Two coupled potential curves

(a) A particle on the line with two internal states has H = −d²/dx² + [[V₁, C], [C, V₂]] (ħ²/2m = 1), with V₁ = x² + 4x, V₂ = x² and C = 3x. Enclose its lowest energy E₀.
(b) As in (a), with V₂ = x² + 4.

Bounds are rounded outwards (lower ones down, upper ones up). Gaps and percentages come from the rounded numbers as printed.

(a) Each channel obeys −d²/dx² ≥ W′ − W² with a W of its own. So with Uᵢ = Vᵢ + Wᵢ′ − Wᵢ², H ≥ E if U₁ > E and (U₁ − E)(U₂ − E) ≥ C² everywhere.

Take W₁ = W₂ = x/2 + 3/2, and E = −15/2. Then
  U₁ − E = 3x²/4 + 5x/2 + 23/4 = (3/4)(x + 5/3)² + 11/3
  U₂ − E = 3x²/4 − 3x/2 + 23/4
  (U₁ − E)(U₂ − E) − C² = 9x⁴/16 + 3x³/4 − 33x²/8 + 23x/4 + 529/16 = (9/16)(x² + 2x/3 − 16/3)² + (13/8)(x + 3)² + 39/16
so E₀ ≥ −15/2 = −7.5.

Take W₁ = 3x/4 + 9/4 and W₂ = x/2 + 1, and E = −29/4. Then
  U₁ − E = 7x²/16 + 5x/8 + 47/16 = (7/16)(x + 5/7)² + 19/7
  U₂ − E = 3x²/4 − x + 27/4
  (U₁ − E)(U₂ − E) − C² = 21x⁴/64 + x³/32 − 143x²/32 + 41x/32 + 1269/64 = (21/64)(x² + x/21 − 22/3)² + (461/1344)(x + 1015/461)² + 479/922
so E₀ ≥ −29/4 = −7.25.

Upper bound. Put exp(−a(x − bᵢ)²/2) in channel i, with overlap exp(−a(b₁ − b₂)²/4). For a = 1, b₁ = −11/4 and b₂ = −11/4, the channels' energies are 1/2 + 1/2 − 55/16 = −39/16 and 1/2 + 1/2 + 121/16 = 137/16, and their coupling is −33/4. So E₀ ≤ 49/16 − √((11/2)² + 1089/16) = 49/16 − 11√13/4 < −6.8527.

So −7.2500 ≤ E₀ ≤ −6.8527, a gap of 40% of the height above the lower adiabatic curve's minimum (1.00). Numerically (uncertified) E₀ ≈ −6.85555. On the same scale the lower bounds −7.5000 and −7.2500 miss it by 64% and 39%, and the upper by 0.29%.

(b) Take W₁ = W₂ = 2x/3 + 5/3, and E = −33/5. Then
  U₁ − E = 5x²/9 + 16x/9 + 202/45 = (5/9)(x + 8/5)² + 46/15
  U₂ − E = 5x²/9 − 20x/9 + 382/45
  (U₁ − E)(U₂ − E) − C² = 25x⁴/81 − 20x³/81 − 155x²/27 + 2072x/405 + 77164/2025 = (25/81)(x² − 2x/5 − 21/2)² + (56/81)(x + 73/40)² + 28759/16200
so E₀ ≥ −33/5 = −6.6.

Take W₁ = 3x/4 + 9/4 and W₂ = x/2 + 5/4, and E = −13/2. Then
  U₁ − E = 7x²/16 + 5x/8 + 35/16 = (7/16)(x + 5/7)² + 55/28
  U₂ − E = 3x²/4 − 5x/4 + 151/16
  (U₁ − E)(U₂ − E) − C² = 21x⁴/64 − 5x³/64 − 1027x²/256 + 405x/128 + 5285/256 = (x + 5/2)²[(21/64)(x − 55/21)² + 41/1344] + (1/4)(x + 5)² + 35/256
so E₀ ≥ −13/2 = −6.5.

For a = 1, b₁ = −11/4 and b₂ = −11/4, the channels' energies are 1/2 + 1/2 − 55/16 = −39/16 and 1/2 + 1/2 + 185/16 = 201/16, and their coupling is −33/4. So E₀ ≤ 81/16 − √((15/2)² + 1089/16) = 81/16 − 3√221/4 < −6.087.

So −6.500 ≤ E₀ ≤ −6.087, a gap of 42% of the height above the lower adiabatic curve's minimum (0.993). Numerically (uncertified) E₀ ≈ −6.0948. On the same scale the lower bounds −6.600 and −6.500 miss it by 51% and 41%, and the upper by 0.79%.